Weighted cluster bounds for the Hubbard model on the decorated diamond lattice at n = 1

Spin-½ electrons move on an infinite three-dimensional lattice with sites A, B, C, D, E and F in each cell. Each cell's bonds, with the far end's cell offset in brackets, are A–C, B–C, B–D, B–E, B–F, D–A(1,0,0), E–A(0,1,0), F–A(0,0,1). Coordination numbers are 4 for A and B, and 2 for C, D, E and F.

  H = −Σ_bonds t T_ij + Σ_sites (U/2) q_i²,

with T_ij = Σ_σ (c†_iσ c_jσ + h.c.) and q_i = n_i − 1. Here t = 1 and U = 5. There is n = 1 electron per site, and e is the ground-state energy per site. How well do clusters of 2 to 8 sites, and stars, bound e from below?

Bounds are rounded outwards (lower ones down, upper ones up), and levels are rounded down unless marked “about”. Unless stated otherwise, gaps and percentages come from the printed numbers.

Single bonds. Sharing each site's terms equally among its bonds writes H as a sum of two-site operators h.
  8 per cell (1 = A, 2 = C): h = −T_12 + 0.625 q_1² + 1.25 q_2². Its covalent and even ionic singlets form [[0, −2], [−2, 1.875]]. With N = 0 to 4 electrons the lowest levels are 1.875, 0.9375 − 0.0625√281 ≥ −0.1102, 0.9375 − 0.0625√1249 ≥ −1.2714, 0.9375 − 0.0625√281 ≥ −0.1102 and 1.875.
The minima add, so e ≥ 8 × (−1.2714)/6 = −1.6952.

Stars. Give each site its own terms and half of each of its bonds. Its neighbours then enter through a single orbital 2, with hopping ½√(Σt²).
  A and B: Σt² = 4 × 1², so h = −T_12 + 2.5 q_1², with lowest levels 2.5, 1.25 − 0.25√41 ≥ −0.3508, 1.25 − 0.25√89 ≥ −1.1085, 1.25 − 0.25√41 ≥ −0.3508 and 2.5 for N = 0 to 4.
  C, D, E and F: Σt² = 2 × 1², so h = −√0.5 T_12 + 2.5 q_1², with lowest levels 2.5, 1.25 − 0.25√33 ≥ −0.1862, 1.25 − 0.25√57 ≥ −0.6375, 1.25 − 0.25√33 ≥ −0.1862 and 2.5 for N = 0 to 4.
So e ≥ [2 × (−1.1085) + 4 × (−0.6375)]/6 = −0.7945.

Upper bounds come from trial states. Uncorrelated sites, filled at random so as to minimize just the on-site terms, have energy 0. A Hartree–Fock state (local spins up to 0.43, a net spin of 0.17 per site) gives e ≤ −0.4913. Separate rods holding 7/8 of the bonds, in matrix-product states of bond dimension 120, give e ≤ −0.4642. A gap is the distance from a lower bound to −0.4913, relative to the energy 0.4913 gained over the uncorrelated sites.

Anderson's clusters. Averaging a ground state over the lattice's symmetries keeps its energy and gives equivalent terms equal means. The equivalent sites are A ~ B and C ~ D ~ E ~ F. So if a cluster operator h has the same total coefficient, for each type of term, as one cell of H, then 6e = ⟨h⟩, which is at least the lowest level λ of h over all sectors of particle number and Sᶻ. Particle–hole symmetry makes a chemical potential unnecessary. A cluster's means refer to the lowest state of h, or to a mixture if there are several. The table gives the lower bound on e when each total is shared equally, and when the shares are optimized. Sites are named by position, so B100 is site B of cell (1,0,0).
row | sites | shape | bonds | largest sector | equal weights | optimized | gap | seconds
(a) | B000 C000 D000 | path | 2 | 9 | −1.0937 | −1.0937 | 123% | <0.1
(b) | A000 B000 C000 | path | 2 | 9 | −1.0176 | −1.0176 | 107% | <0.1
(c) | B000 C000 D000 E000 | star | 3 | 36 | −0.8569 | −0.8569 | 74% | <0.1
(d) | A000 B000 C000 D000 | path | 3 | 36 | −1.0854 | −0.9533 | 94% | <0.1
(e) | B000 C000 D000 E000 F000 | star | 4 | 100 | −0.7208 | −0.7208 | 47% | <0.1
(f) | A000 B000 C000 D000 E000 F000 | tree | 5 | 400 | −0.8439 | −0.6687 | 36% | 0.2
(g) | A000 B000 C000 D000 E000 F000 A001 | tree | 6 | 1225 | −0.8910 | −0.6472 | 32% | 0.6
(h) | A000 B000 C000 D000 E000 F000 A001 A010 | tree | 7 | 4900 | −0.9064 | −0.6339 | 29% | 6
With equal weights (d), (f), (g) and (h) each lose to some smaller cluster. Optimized, (f) with 6 sites beats every equal-weight row.

Number the sites as listed, from 1. Row (d) has bonds 13 23 24. Its optimized weights round to
  h = −1.66 T_13 − 4 T_23 − 2.34 T_24 − 0.78 q_1² + 5.78 q_2² + 7.71 q_3² + 2.29 q_4².
With 0, 1, 2, … electrons the lowest levels are about 15.00, 3.76, −3.58, −5.696, −5.719, −5.696, −3.58, 3.76, 15.00. The proved minimum gives e ≥ −5.7195/6 ≥ −0.9533.

Row (f) has bonds 13 23 24 25 26. Its optimized weights round to
  h = −0.81 T_13 − 2.55 T_23 − 4.64(T_24 + T_25 + T_26)/3 − 0.26 q_1² + 5.26 q_2² + 6.68 q_3² + 3.32(q_4² + q_5² + q_6²)/3.
The levels are about 15.00, 5.97, −0.27, −2.21, −3.13, −4.009, −4.013, −4.009, −3.13, −2.21, −0.27, 5.97, 15.00. The proved minimum gives e ≥ −4.0127/6 ≥ −0.6688. A separate certificate, not shown, has less rounded coefficients, and its own minimum over all particle numbers gives −0.6687.

Row (g) has bonds 13 23 24 25 26 67. In its certificate, h is the sum over rows of the coefficient times the average of the operators.
operators | equal share | mean at equal shares (uncertified) | optimized coefficient, rounded
T_ij, total −8:
  T_13, T_67 | 1/3 | 1.50 | −1.01
  T_23, T_26 | 1/3 | 0.65 | −4.13
  T_24, T_25 | 1/3 | 1.01 | −2.86
q_i² on A and B, total 5:
  q_1², q_7² | 2/3 | 0.20 | −0.27
  q_2² | 1/3 | 0.32 | 5.27
q_i² on C, D, E and F, total 10:
  q_3², q_6² | 1/2 | 0.24 | 8.29
  q_4², q_5² | 1/2 | 0.14 | 1.71
The levels are about 15.00, 6.96, 1.21, −1.94, −3.14, −3.842, −3.883, −3.883, −3.883, −3.842, −3.14, −1.94, 1.21, 6.96, 15.00. The proved minimum gives e ≥ −3.8831/6 ≥ −0.6472. Equal weights let ⟨T_13⟩ exceed ⟨T_23⟩ by 0.85, and the optimum brings both to about 0.83.

Reweighting (g) gains 0.2438, or 61% of its gap at equal weights. By the unrounded bounds of separate runs, reweighting only T_ij gives 36% of that gain and only q_i² gives 31%.

The gap 0.1559 of (g) splits among the terms of H by the difference of their uncertified means:
term | coefficient per site | mean in the bound | in the best trial state | part of the gap
T_ij | −4/3 | 0.82885 | 0.68036 | 0.198
q_i² on A and B | 5/6 | 0.26700 | 0.23979 | −0.023
q_i² on C, D, E and F | 5/3 | 0.14128 | 0.12960 | −0.019

Result: −0.6339 ≤ e ≤ −0.4913, a gap of 29%. The lower bound comes from row (h), by a separate certificate that is not shown.